Temple and Schur bounds for Cu₄ as a square with coupled diagonals

All 4 sites are Cu²⁺ (s = 1/2). H = Σ J Sᵢ·Sⱼ over 6 bonds (model values, cm⁻¹):
J = 60 on 1–3
J = 20 on 3–4
J = −20 on 2–3
J = 18 on 1–2
J = 15 on 1–4
J = −10 on 2–4
Bound E(S), the lowest energy of total spin S, and find the ground state's spin.

Bounds are rounded outwards (lower ones down, upper ones up), and the squared elements w and the terms of Schur's sum are rounded up. Errors and differences come from the printed numbers.

With S(…) summing spins, H is H₀ = 60 S₁·S₃ + 15 S(1,3)·S₄ − 10 S(1,3,4)·S₂ plus V = 28 S₁·S₂ − 10 S₂·S₃ + 5 S₃·S₄. If S(1,3) and S(1,3,4) have spins a and b, H₀ has Kambe's levels ε = 22.5 a(a+1) + 12.5 b(b+1) − 5 S(S+1) − 46.875. Piece by piece,
  28 S₁·S₂ ≥ −28×(1/2)×(1/2 + 1) = −21
  −10 S₂·S₃ ≥ −10×(1/2)×(1/2) = −2.5
  5 S₃·S₄ ≥ −5×(1/2)×(1/2 + 1) = −3.75
So V ≥ −21 − 2.5 − 3.75 = −27.25.

By Weyl, a sector's nth level is at least its nth ε − 27.25; ρ is this bound for n = 2. Its first Kambe state has ⟨H⟩ = η ≥ E, where each bond of V adds J × projection factors × the dot product of the groups it joins. V's squared elements w to other states follow from 6j symbols, and only nonzero ones are listed. Temple gives E ≥ η − Σw/(ρ − η) if η < ρ. The Schur complement gives E ≥ L if L < ρ and Σ w/(ε − 27.25 − L) ≤ η − L.

S = 1, 3 multiplets: (a, b) = (0, 1/2) at ε = −47.5, (1, 1/2) at −2.5, (1, 3/2) at 35.
  η = −47.5 + 0 + 0 + 0 = −47.5, and ρ = −29.75.
  To (1, 1/2) at −2.5: w = (28 + 10 − 3×5)²×1/48 < 11.03
  To (1, 3/2) at 35: w = (28 + 10)²×1/6 < 240.7
  Temple: E ≥ −47.5 − 251.73/17.75 ≥ −61.69.
  Schur: L = −52.03 works, as 11.03/22.28 + 240.7/59.78 ≤ 0.496 + 4.027 = 4.523 ≤ 4.53.

S = 0, 2 multiplets: (a, b) = (0, 1/2) at ε = −37.5, (1, 1/2) at 7.5.
  η = −37.5 + 0 + 0 + 0 = −37.5, and ρ = −19.75.
  To (1, 1/2) at 7.5: w = (28 + 10 + 5)²×3/16 < 346.7
  Temple: E ≥ −37.5 − 346.7/17.75 ≥ −57.04.
  Schur: L = −49.26 works, as 346.7/29.51 ≤ 11.749 ≤ 11.76.

Diagonalization certifies −50.876 ≤ E(1) ≤ −50.875. Errors from that upper end, relative to η − E ≈ −47.5 + 50.875 = 3.375, with Schur and Ritz keeping the lowest Kambe states exactly:
  Weyl: ≥ −74.75 (707%)
  Temple: ≥ −61.69 (320%)
  1 state: ≥ −52.03 (34%), ≤ −47.5 (100%)
  2 states: ≥ −51.93 (31%), ≤ −47.74 (93%)
With the true second level, about −2.03, in place of ρ, Temple's formula would give −47.5 − 251.73/45.47 ≈ −53.04, an error of 64%.

For other spins Weyl gives E(2) ≥ −12.25 from (1, 3/2). So S = 1 is lowest, by between −49.26 + 50.875 = 1.615 and −37.5 + 50.876 = 13.376 cm⁻¹.